A copper complex with 2 nuclei, in a field

An electron spin 1/2 has H = 40 Sᶻ + Σ A S·I (model values, MHz) with 1 × ³⁵Cl (I = 3/2, A = −1) and 1 × ⁶³Cu (I = 3/2, A = −12). Bound the lowest energy E at M = Sᶻ + Σ Iᶻ = 1/2 and 3/2.

Bounds are rounded outwards (lower ones down, upper ones up), and the pieces' minima and the coefficients in Hψ/ψ are rounded down. Gains and percentages come from the printed bounds.

A star of bonds has no sign problem, so by Perron–Frobenius each group's total spin K is maximal in the lowest state, K = (3/2, 3/2). Give each a piece A S·K + βSᶻ − μm, with m = Sᶻ + Kᶻ. These sum to H − μM if Σβ = 40 + μ, and then E ≥ μM + the sum of their minima. Their lower Breit–Rabi levels are −A/4 − μm − ½√(A²(K+½)² + 2Aβm + β²), or AK/2 ± β/2 − μm in the stretched states m = ±(K+½). With μ = 0, β = (40, 0) gives E ≥ −20.750 − 9.000 = −29.75 at every M.

Barta's bound is E ≥ min Hψ/ψ for any ψ > 0, with the off-diagonal elements made negative. View a group as 2K qubits with n up, and take ψ = Π zⁿ. To the diagonal energy, flip-flops add −Σ|A|z(2K − n)/2 with the electron up, and −Σ|A|n/(2z) with it down.

M = 1/2. The basis state Sᶻ = −1/2, Kᶻ = (3/2, −1/2) gives E ≤ −(40 − 1×3/2 + 12×1/2)/2 = −22.25. With μ = 4.6 the minima are:
  A = −1, β = 6, at m = 1: 0.25 − 4.6 − ½√(2² − 12 + 6²) ≥ −6.996
  A = −12, β = 38.6, at m = −1: 3 + 4.6 − ½√(24² + 926.4 + 38.6²) ≥ −19.752
So E ≥ −6.996 − 19.752 + 2.3 = −24.448. With z = (24.08, 2.923), Hψ/ψ is at least:
  electron up, Σn = 3: −58.984 + 11.54n₁ + 11.538n₂, least at (0, 3): −24.37
  electron down, Σn = 4: −29.75 + 0.479n₁ + 3.947n₂, least at (3, 1): −24.366
So E ≥ −24.37 by Barta. Diagonalizing 7 states certifies [−24.33076, −24.33075], with ⟨Kᶻ⟩ ≈ (1.50, −0.54).

M = 3/2. The basis state Sᶻ = −1/2, Kᶻ = (3/2, 1/2) gives E ≤ −(40 − 1×3/2 − 12×1/2)/2 = −16.25. With μ = 5.8 the minima are:
  A = −1, β = 7.2, at m = 1: 0.25 − 5.8 − ½√(2² − 14.4 + 7.2²) ≥ −8.769
  A = −12, β = 38.6, at m = 0: 3 − ½√(24² + 38.6²) ≥ −19.727
So E ≥ −8.769 − 19.727 + 8.7 = −19.796. With z = (30.98, 3.498), Hψ/ψ is at least:
  electron up, Σn = 4: −79.684 + 14.99n₁ + 14.988n₂, least at (1, 3): −19.73
  electron down, Σn = 5: −29.75 + 0.483n₁ + 4.284n₂, least at (3, 2): −19.733
So E ≥ −19.733 by Barta. Diagonalizing 5 states certifies [−19.7125, −19.7124], with ⟨Kᶻ⟩ ≈ (1.50, 0.43).

Each bound's distance from the upper end of E's enclosure, relative to that end's gain below the basis state. The last two bounds optimize a log ψ that is quadratic in the n's:
M | gain | pieces | Barta | quadratic, lower | quadratic, upper
1/2 | 2.08075 | 5.6% | 1.9% | −24.3364 (0.27%) | −24.33075 (<0.01%)
3/2 | 3.4624 | 2.4% | 0.59% | −19.7125 (<0.01%) | −19.7124 (<0.01%)